Glauber dynamics of a lattice gas on the breathing pyrochlore lattice

Every site of the breathing pyrochlore lattice (each site has 3 up-tetrahedron bonds and 3 down-tetrahedron bonds) has a particle (●) or none (○). A configuration's weight has a factor 2 per up-tetrahedron bond with both ends occupied, 1/3 per down-tetrahedron bond with both ends occupied and 2 per particle. At rate 1 each site is redrawn given the rest. Bound the generator's least nonzero decay rate Δ, for all large periodic systems whose sides are multiples of 6 cells.

All bounds and ranges are rounded outwards (lower limits down, upper ones up). The percentage width comes from the printed bounds.

Dobrushin's bound. A one-site difference between two coupled copies heals at rate 1. It spreads to a neighbour no faster than its influence, the total variation by which it changes that neighbour's law. So Δ ≥ 1 − Σ influence. Throughout, outside neighbours are treated as independent, even if shared or adjacent, which only adds cases. A site's law, as one neighbour (the partner) changes, with one row for each value of its odds:
other neighbours | odds ●:○ without the partner | P(●) if the partner is ●, ○ | influence
up-tetrahedron bond (largest only):
up-tetrahedron ●●, down-tetrahedron ●●● | 8:27 | 16/43, 8/35 | 216/1505
up-tetrahedron ●●, down-tetrahedron ●●○ | 8:9 | 16/25, 8/17 | 72/425
up-tetrahedron ●●, down-tetrahedron ●○○ | 8:3 | 16/19, 8/11 | 24/209
up-tetrahedron ●○, down-tetrahedron ●●○ | 4:9 | 8/17, 4/13 | 36/221
up-tetrahedron ●○, down-tetrahedron ●○○ | 4:3 | 8/11, 4/7 | 12/77
up-tetrahedron ○○, down-tetrahedron ●●○ | 2:9 | 4/13, 2/11 | 18/143
up-tetrahedron ○○, down-tetrahedron ●○○ | 2:3 | 4/7, 2/5 | 6/35
up-tetrahedron ○○, down-tetrahedron ○○○ | 2:1 | 4/5, 2/3 | 2/15
down-tetrahedron bond (largest only):
up-tetrahedron ●●●, down-tetrahedron ●● | 16:9 | 16/43, 16/25 | 288/1075
up-tetrahedron ●●●, down-tetrahedron ●○ | 16:3 | 16/25, 16/19 | 96/475
up-tetrahedron ●●○, down-tetrahedron ●● | 8:9 | 8/35, 8/17 | 144/595
up-tetrahedron ●●○, down-tetrahedron ●○ | 8:3 | 8/17, 8/11 | 48/187
up-tetrahedron ●○○, down-tetrahedron ●○ | 4:3 | 4/13, 4/7 | 24/91
up-tetrahedron ●○○, down-tetrahedron ○○ | 4:1 | 4/7, 4/5 | 8/35
up-tetrahedron ○○○, down-tetrahedron ●○ | 2:3 | 2/11, 2/5 | 12/55
up-tetrahedron ○○○, down-tetrahedron ○○ | 2:1 | 2/5, 2/3 | 4/15
With the largest influences rounded up, 1 − (3·6/35 + 3·0.268) is about −0.32, so it fails.

Pairs. Minus the generator is a sum H of projectors hₓ = 1 − (conditional average over site x), which commute unless adjacent, so H² ≥ H + Σ{h,h′} over bonds. Also {h,h′} ≥ −c(h + h′), with c the two sites' maximal correlation given the rest. The largest distinct values:
bond | their odds without each other | joint weights | c²
up-tetrahedron | 2:3, 2:3 | [[8,6], [6,9]] | 36²/(14·15·14·15) = 36/1225
down-tetrahedron | 16:9, 16:9 | [[256,432], [432,243]] | 124416²/(688·675·688·675) = 0.0718
So the largest c on each bond equals the largest influence, and this gains nothing on Dobrushin.

Clusters. A semidefinite program shares the products in H² among the bonds and the connected sets of k sites, so that each set's Σb{h,h′} + Σah is ≥ 0 for every boundary. Then Δ ≥ 1 − Σa, summed over the sets that contain a site.
k | shapes | boundary cases | Δ ≥ (each a constant) | Δ ≥ (each a depends on the neighbours) | unknowns in the latter | seconds
2 | 2 | 156 | fails (≈ −0.32) | fails (≈ −0.18) | 48 | 0.08
3 | 3 | 1692 | 0.114 | 0.192 | 185 | 3
Without the positive products of non-neighbours, k = 3 gives 0.192.

Upper bound. Δ ≤ ⟨H²⟩/⟨H⟩ for any test function. Take Σεₓuₓ, with u = 1, 0 on ●, ○ and ε having phases in multiples of π/3 whose differences have mean cosine 1 on up-tetrahedron bonds and −1/3 on down-tetrahedron bonds (averaging over the pattern's symmetric images gives every such bond that mean). With dₓ = hₓuₓ, the ratio is 1 + 2Σ_bonds Re(ε*ε′)⟨dd′⟩/Σ_sites |ε|²⟨d²⟩. Each average lies between its extremes over all boundary conditions of a surrounding patch:
patch | ⟨d²⟩ | ⟨dd′⟩ up-tetrahedron | ⟨dd′⟩ down-tetrahedron | Δ ≤
10 sites (0.03 s) | 0.15 to 0.209 | −0.031 to −0.0176 | 0.0286 to 0.0488 | 0.611
14 sites (0.04 s) | 0.159 to 0.206 | −0.0304 to −0.0197 | 0.0297 to 0.0482 | 0.569
20 sites (0.7 s) | 0.17 to 0.203 | −0.0296 to −0.022 | 0.0321 to 0.0471 | 0.517
Per cell, the last is 1 + (−12·0.022 − 4·0.0321)/(4·0.203). So 0.192 ≤ Δ ≤ 0.517, a width of 63% of the upper bound.